Local energies of the spin-½ Ising bond-alternating chain with a field along x

Each cell n ∈ ℤ has spins aₙ and bₙ of length ½ (ħ = 1), and

H = Σₙ [aᶻₙbᶻₙ − 0.75 bᶻₙaᶻₙ₊₁ − 0.5 (aˣₙ + bˣₙ)].

Bound the ground-state energy per cell, e, by Barta's inequality with Jastrow functions.

Bounds are rounded outwards (lower ones down, upper ones and ⟨H⟩ up), but a fraction's decimal after ≈ is rounded to the nearest. Gaps come from the printed bounds.

No off-diagonal element in the z basis is positive. The ground state is then nonnegative, so for any ψ > 0, e is an average of the local energy Hψ/ψ per cell over configurations, and at least its minimum. A pattern lists the sites in the order a₁, b₁, a₂, … and repeats.

For ψ = 1 the local energy is −0.4375 on ↑↑, −0.5625 on ↑↓, −0.5 on ↑↑↑↓, −0.0625 on ↑↑↓↓, −0.9375 on ↑↓↓↑, −37/48 on ↑↑↑↓↓↑ and −0.8125 on ↑↓↑↓↓↑, and a search of all patterns finds nothing lower than −0.9375.

For ψ = Πₙ u^(2 aᶻₙbᶻₙ) v^(2 bᶻₙaᶻₙ₊₁), lowering aᶻₙ multiplies ψ by u^(−2bᶻₙ) v^(−2bᶻₙ₋₁); lowering bᶻₙ, by u^(−2aᶻₙ) v^(−2aᶻₙ₊₁) (with the values before the move).

pattern | local energy | at u = 2/3, v = 7/5
↑↑ | 0.0625 − 0.5u⁻¹v⁻¹ | −0.4732
↑↓ | −0.0625 − 0.5uv | −0.5292
↑↑↑↓ | −0.125(u⁻¹v⁻¹ + u⁻¹v + uv⁻¹ + uv) | −0.5726
↑↑↓↓ | 0.4375 − 0.5u⁻¹v | −0.6125
↑↓↓↑ | −0.4375 − 0.5uv⁻¹ | −0.6756
↑↓↑↓↓↑ | −0.3125 − (1/3)uv⁻¹ − (1/6)uv | −0.6268

Each piece of the local energy depends on at most three consecutive spins, so a configuration is a path through overlapping words, and the lowest is a cycle. The table shows a few, including the lowest from a search of them all, the pattern ↑↓↓↑, so e ≥ −227/336 ≈ −0.6756.

For ψ = Πₙ u^(2 aᶻₙbᶻₙ) v^(2 (aᶻₙaᶻₙ₊₁ + bᶻₙbᶻₙ₊₁)) w^(2 bᶻₙaᶻₙ₊₁), lowering aᶻₙ multiplies ψ by u^(−2bᶻₙ) v^(−2aᶻₙ₋₁ − 2aᶻₙ₊₁) w^(−2bᶻₙ₋₁); lowering bᶻₙ, by u^(−2aᶻₙ) v^(−2bᶻₙ₋₁ − 2bᶻₙ₊₁) w^(−2aᶻₙ₊₁).

pattern | local energy | at u = 9/14, v = 13/14, w = 16/11
↑↑ | 0.0625 − 0.5u⁻¹v⁻²w⁻¹ | −0.5577
↑↓ | −0.0625 − 0.5uv⁻²w | −0.6047
↑↑↑↓ | −0.125(u⁻¹v⁻²w + u⁻¹v²w⁻¹ + uv⁻²w⁻¹ + uv²w) | −0.6081
↑↑↓↓ | 0.4375 − 0.5u⁻¹v²w | −0.5380
↑↓↓↑ | −0.4375 − 0.5uv²w⁻¹ | −0.62804
↑↑↓↑↓↓↑↓ | 0.1875 − 0.25(u⁻¹w + uw) | −0.6119

With words of five spins, the search finds no cycle below the pattern ↑↓↓↑, so e ≥ −0.6281.

A matrix-product state of bond dimension 32 gives e ≤ −0.6026. Each row below optimizes one factor for every product of z components of its type and of even degree. Distances count places in the order above. The factors printed above were simplified, so a row of the same type can do better. A gap is the distance to −0.6026 as a fraction of |e| ≈ 0.6026.

products | factors | e ≥ | gap | some lowest patterns | ⟨H⟩ in ψ | time
pairs, distance ≤ 1 | 2 | −0.665 | 10% | ↑↑↓↓, ↑↓↓↑ | −0.5937 | 0.01 s
pairs, distance ≤ 2 | 4 | −0.628 | 4.2% | ↑↓, ↓↑, ↑↓↓↑ | −0.5998 | 0.01 s
pairs, distance ≤ 3 | 6 | −0.619 | 2.7% | ↑↑, ↑↓, ↓↑ | −0.6010 | 0.03 s
pairs, distance ≤ 4 | 8 | −0.616 | 2.2% | ↑↓↓↑, ↑↓↑↓↑↓↓↑↓↑↓↑ | −0.6014 | 0.04 s
pairs, distance ≤ 5 | 10 | −0.614 | 1.9% | ↑↓↓↑, ↑↓↑↓↓↓↓↑↓↑, ↑↑↑↑↑↓↓↓↓↓↓↑ | −0.6013 | 0.1 s
pairs, distance ≤ 6 | 12 | −0.614 | 1.9% | ↑↓↓↑, ↑↓↑↓↓↑↓↑, ↑↓↓↑↓↑↓↑ | not computed | 0.3 s
degree ≤ 4, distance ≤ 3 | 8 | −0.616 | 2.2% | ↑↓, ↓↓, ↑↑↑↓ | −0.6015 | 0.06 s
degree ≤ 4, distance ≤ 4 | 16 | −0.6101 | 1.2% | ↑↓, ↑↓↓↑, ↑↑↓↓↑↓ | −0.60226 | 0.07 s

So local energies and that state give −0.6101 ≤ e ≤ −0.6026. The lower bound comes from the optimized factors of the row “degree ≤ 4, distance ≤ 4”, by a separate certificate that is not printed. For comparison, locally translation-invariant density matrices on seven spins give e ≥ −0.6058 (0.3 s), a gap of 0.0032, which is 2.3 times narrower than the 0.0075 of local energies. Altogether, with those density matrices, −0.6058 ≤ e ≤ −0.6026.